Local energies of the chain of Heisenberg dimers with Ising links in a field

Each cell n ∈ ℤ has two spins ½, with Pauli matrices (Xₙ, Yₙ, Zₙ) and (X′ₙ, Y′ₙ, Z′ₙ), and

H = Σₙ [XₙX′ₙ + YₙY′ₙ + ZₙZ′ₙ + 0.5 X′ₙXₙ₊₁ − 1.5 (Zₙ + Z′ₙ)].

Bound the ground-state energy per cell, e, by Barta's inequality with Jastrow functions.

Bounds are rounded outwards (lower ones down, upper ones and ⟨H⟩ up). Gaps come from the printed bounds.

Turning sites 1, 2, 3, 4, … by π about z leaves no positive off-diagonal element. The ground state is then nonnegative, so for any ψ > 0, e is an average of the local energy Hψ/ψ per cell over configurations, and at least its minimum. A pattern lists the sites in the order 1, 1′, 2, … and repeats.

For ψ = 1 the local energy is −2.5 on ↑↑, −3.5 on ↑↓, 3.5 on ↓↓, −3 on ↑↑↑↓ and −19/6 on ↑↑↑↓↑↓, and a search of all patterns finds nothing lower than −3.5.

For ψ = Πₙ u^((1/2) (Zₙ + Z′ₙ)) v^((1/2) ZₙZ′ₙ), lowering Zₙ and raising Z′ₙ multiplies ψ by 1; lowering Z′ₙ and lowering Zₙ₊₁, by u⁻² v^(−Zₙ − Z′ₙ₊₁); lowering Z′ₙ and raising Zₙ₊₁, by v^(−Zₙ + Z′ₙ₊₁) (with the values before the move).

pattern | local energy | at u = 8/5, v = 3/7
↑↑ | −2 − 0.5u⁻²v⁻² | −3.0634
↑↓ | −3 − 0.5v² | −3.0918
↓↓ | 4 − 0.5u²v⁻² | −2.9689
↑↑↑↓ | −2.75 − 0.25u⁻² | −2.8477
↑↓↓↑ | −3 − 0.25(u⁻²v² + u²v²) | −3.1355
↑↓↑↓↓↑ | −3 − (1/6)(u⁻²v² + v² + u²v²) | −3.1209

Each piece of the local energy depends on at most four consecutive spins, so a configuration is a path through overlapping words, and the lowest is a cycle. The table shows a few, including the lowest from a search of them all, the pattern ↑↓↓↑, so e ≥ −3.1355.

A matrix-product state of bond dimension 16 gives e ≤ −3.0525. Each row below optimizes one factor for every product of z components of its type. Distances count places in the order above. The factors printed above were simplified, so a row of the same type can do better. A gap is the distance to −3.0525 as a fraction of |e| ≈ 3.0525.

products | factors | e ≥ | gap | some lowest patterns | ⟨H⟩ in ψ | time
one site | 2 | −3.5 | 15% | ↑↓, ↓↑ | −1.49999 | 0.01 s
pairs, distance ≤ 1 | 4 | −3.110 | 1.9% | ↑↑, ↑↓, ↓↑ | −2.902 | 0.02 s
pairs, distance ≤ 2 | 6 | −3.104 | 1.7% | ↑↑, ↑↓, ↓↑ | −2.914 | 0.01 s
pairs, distance ≤ 3 | 8 | −3.094 | 1.4% | ↑↑, ↑↓, ↓↑ | −2.911 | 0.02 s
pairs, distance ≤ 4 | 10 | −3.089 | 1.2% | ↑↑, ↑↓, ↓↑ | −2.899 | 0.06 s
pairs, distance ≤ 5 | 12 | −3.088 | 1.2% | ↑↑, ↑↓, ↓↑ | −2.893 | 0.1 s
pairs, distance ≤ 6 | 14 | −3.088 | 1.2% | ↑↑, ↑↓, ↓↑ | not computed | 0.5 s
degree ≤ 4, distance ≤ 2 | 8 | −3.099 | 1.5% | ↑↑, ↑↓, ↓↑ | −2.922 | 0.01 s
degree ≤ 4, distance ≤ 3 | 16 | −3.065 | 0.41% | ↑↓, ↓↑, ↑↓↓↑ | −3.006 | 0.1 s

So local energies and that state give −3.065 ≤ e ≤ −3.0525. The lower bound comes from the optimized factors of the row “degree ≤ 4, distance ≤ 3”, by a separate certificate that is not printed. For comparison, locally translation-invariant density matrices on eight spins give e ≥ −3.0566 (0.7 s), a gap of 0.0041, which is 3.0 times narrower than the 0.0125 of local energies. Altogether, with those density matrices, −3.0566 ≤ e ≤ −3.0525.